Is there a complete gap above band 1 of a rectangular lattice with plane group pm?

An atom in the infinite continuum has H = −∇² + V with

V = −0.8 cos y − 0.6 sin y + 0.6 cos x cos y.

The coordinates are the phases bᵢ·r of the cell's reciprocal basis, so ∇² = ∂x² + 2∂y², with energies in units of ħ²b₁²/2m. Reciprocal vectors G = (h, j) have integer entries, and |G|² = h² + 2j². Bound Δ = min E₂(k) − max E₁(k), over the whole Brillouin zone of the primitive cell.

Bounds are rounded outwards (lower ones down, upper ones up), and squared distances are rounded up. Percentages and bounds on Δ come from the printed numbers, unless marked “before rounding” or “by slope”.

Term by term V ≥ −(0.8×1 + 0.6×1 + 0.6×1) = −2, and subdividing the cell proves V ≥ v = −1.53. Treated as separate oscillators (uncertified), the wells give Δ ≈ 1.1.

well at (in units of π) | per primitive cell | V | curvatures κ | quanta √(2κ) | lowest level
(1, 0.13) | 1 | −1.52 | 0.552, 3.05 | 1.05, 2.47 | 0.24

Symmetry and time reversal leave 1/4 of the zone, a quadrilateral with corners Γ = (0, 0), X = (1/2, 0), Y = (0, 1/2) and S = (1/2, 1/2), where |k|² ≤ 3/4. Plane waves up to a cutoff give upper bounds. On the rest H(k) ≥ d(G) = (|G| − |k|max)² − 1.53. If every d exceeds 0.9, subtracting Σ V|G⟩⟨G|V/(d − 0.9) over them (Schur) gives a lower matrix, whose levels below 0.9 are lower bounds at every k. Where a coarse search puts the edges, the two matrices give:

G² up to | waves | least d | E₁ at S | E₂ at X
4 | 11 | (√6 − 0.866)² − 1.53 ≈ 1.0 | [−4.2964, 0.0713] | [−1.1511, 0.1015]
11 | 27 | (√12 − 0.866)² − 1.53 ≈ 5.2 | [0.0228, 0.0253] | [0.09368, 0.09419]
22 | 51 | (√24 − 0.866)² − 1.53 ≈ 14.7 | [0.0236847, 0.0236857] | [0.0939733, 0.0939735]

With 51 waves, the symmetry points and corners show that Δ ≤ 0.094 − 0.0236 = 0.0704:

k | levels for V = 0 | E₁ | E₂
Γ | 0, 1 (×2) | [−0.2687, −0.2686] | [0.7299, 0.7300]
X | 1/4 (×2) | [−0.1059, −0.1058] | [0.0939, 0.0940]
Y | 1/2 (×2) | [−0.1103, −0.1102] | [0.8022, 0.8023]
S | 3/4 (×4) | [0.0236, 0.0237] | [0.3097, 0.3098]

In between, use that H(k) − |k|² is affine in k. Cut the domain into six cells and freeze the lowest state of each centre. Its energy is at least E₁ and convex in k, so the corners prove E₁ ≤ 0.1251:

corners | top Ritz value there
Γ, Y, (1/4, 1/4) | −0.1946, 0.0469, −0.1410
Γ, X, (1/4, 1/4) | −0.2522, −0.0366, −0.1163
(1/4, 1/4), Y, S | −0.0673, −0.0681, 0.1251
(1/4, 1/4), X, (1/2, 1/4) | −0.1050, −0.0552, −0.0137
(1/4, 1/4), (1/2, 1/4), (3/8, 3/8) | −0.1266, −0.0088, −0.0168
(3/8, 3/8), (1/2, 1/4), S | −0.0147, −0.0037, 0.0806

For E₂, cut the domain afresh, and in each cell add to the lower matrix a large multiple of the projector on the centre's lowest state. That has rank one, so the least eigenvalue μ is still at most E₂. For any point c, μ − |k − c|² is concave in k, so its least value at the corners bounds the whole cell. With rounded entries this gives E₂ ≥ 0.0567:

corners | μ there | c | squared distance to c | least difference
Γ, Y, S | 0.7223, 0.7469, 0.2184 | (0.42, 0.42) | 0.5292, 0.1892, 0.0192 | 0.1931
Γ, (1/4, 0), (1/4, 1/4) | 0.7294, 0.3225, 0.3972 | (0.25, 0.05) | 0.0675, 0.0050, 0.0800 | 0.3172
(1/4, 0), (3/8, 1/8), (1/4, 1/4) | 0.3225, 0.1864, 0.4001 | (3/8, 1/8) | 0.0469, 0, 0.0469 | 0.1864
(1/4, 0), X, (3/8, 1/8) | 0.3118, 0.0567, 0.1906 | X | 0.0625, 0, 0.0469 | 0.0567
(1/4, 1/4), X, (1/2, 1/4) | 0.3705, 0.0727, 0.1571 | (0.5, 0.04) | 0.1507, 0.0032, 0.0882 | 0.0689
(1/4, 1/4), (1/2, 1/4), S | 0.3580, 0.1627, 0.2868 | (1/2, 1/4) | 0.0625, 0, 0.1250 | 0.1618

Conversely, E₁ ≥ 0.02368470 at S and E₂ ≤ 0.09397345 at X, so Δ ≤ 0.07028875. The slack is the distance to that, as a share of its size. Now bisect the worst cell repeatedly, each half keeping its parent's bound if that is better. Here the corner values and distances aren't rounded. For comparison, the last column uses only that √(E + 1.53) has slope at most 1 in k, with at least as many cells.

cells | max E₁ ≤ | min E₂ ≥ | Δ ≥ | slack | time | Δ ≥, by slope
2 + 2 | 0.3113 | 0.0018 | −0.3095 | 540% | 13 ms | −2.1296
6 + 6 | 0.1251 | 0.0567 | −0.0684 | 197% | 56 ms | −1.0161
24 + 24 | 0.02417 | 0.09383 | 0.06966 | 0.89% | 0.2 s | −0.3837
100 + 100 | 0.02368564 | 0.09397339 | 0.07028775 | 0.0014% | 0.98 s | −0.0672

So 0.07028775 ≤ Δ ≤ 0.07028875, and the gap is complete. Before rounding, the cutoff's uncertainty in the two levels behind the upper bound makes up nearly all of this interval. Discarding the cells whose bounds rule them out puts the maximum within 0.0028 of S and the minimum within 0.00043 of X, up to symmetry, so the gap is indirect. The oscillator estimate is about 16 times the gap.

The same proof at other depths gives:

V scaled by | max E₁ | min E₂ | Δ
0.25 | [0.5865, 0.5867] | [0.2397, 0.2398] | [−0.3470, −0.3467]
0.5 | [0.4101, 0.4103] | [0.2094, 0.2096] | [−0.2009, −0.2005]
0.75 | [0.2222, 0.2223] | [0.1604, 0.1605] | [−0.0619, −0.0617]
1 | [0.02368470, 0.02368564] | [0.09397339, 0.09397345] | [0.07028775, 0.07028875]

The gap opens between 0.75 and 1 times this depth.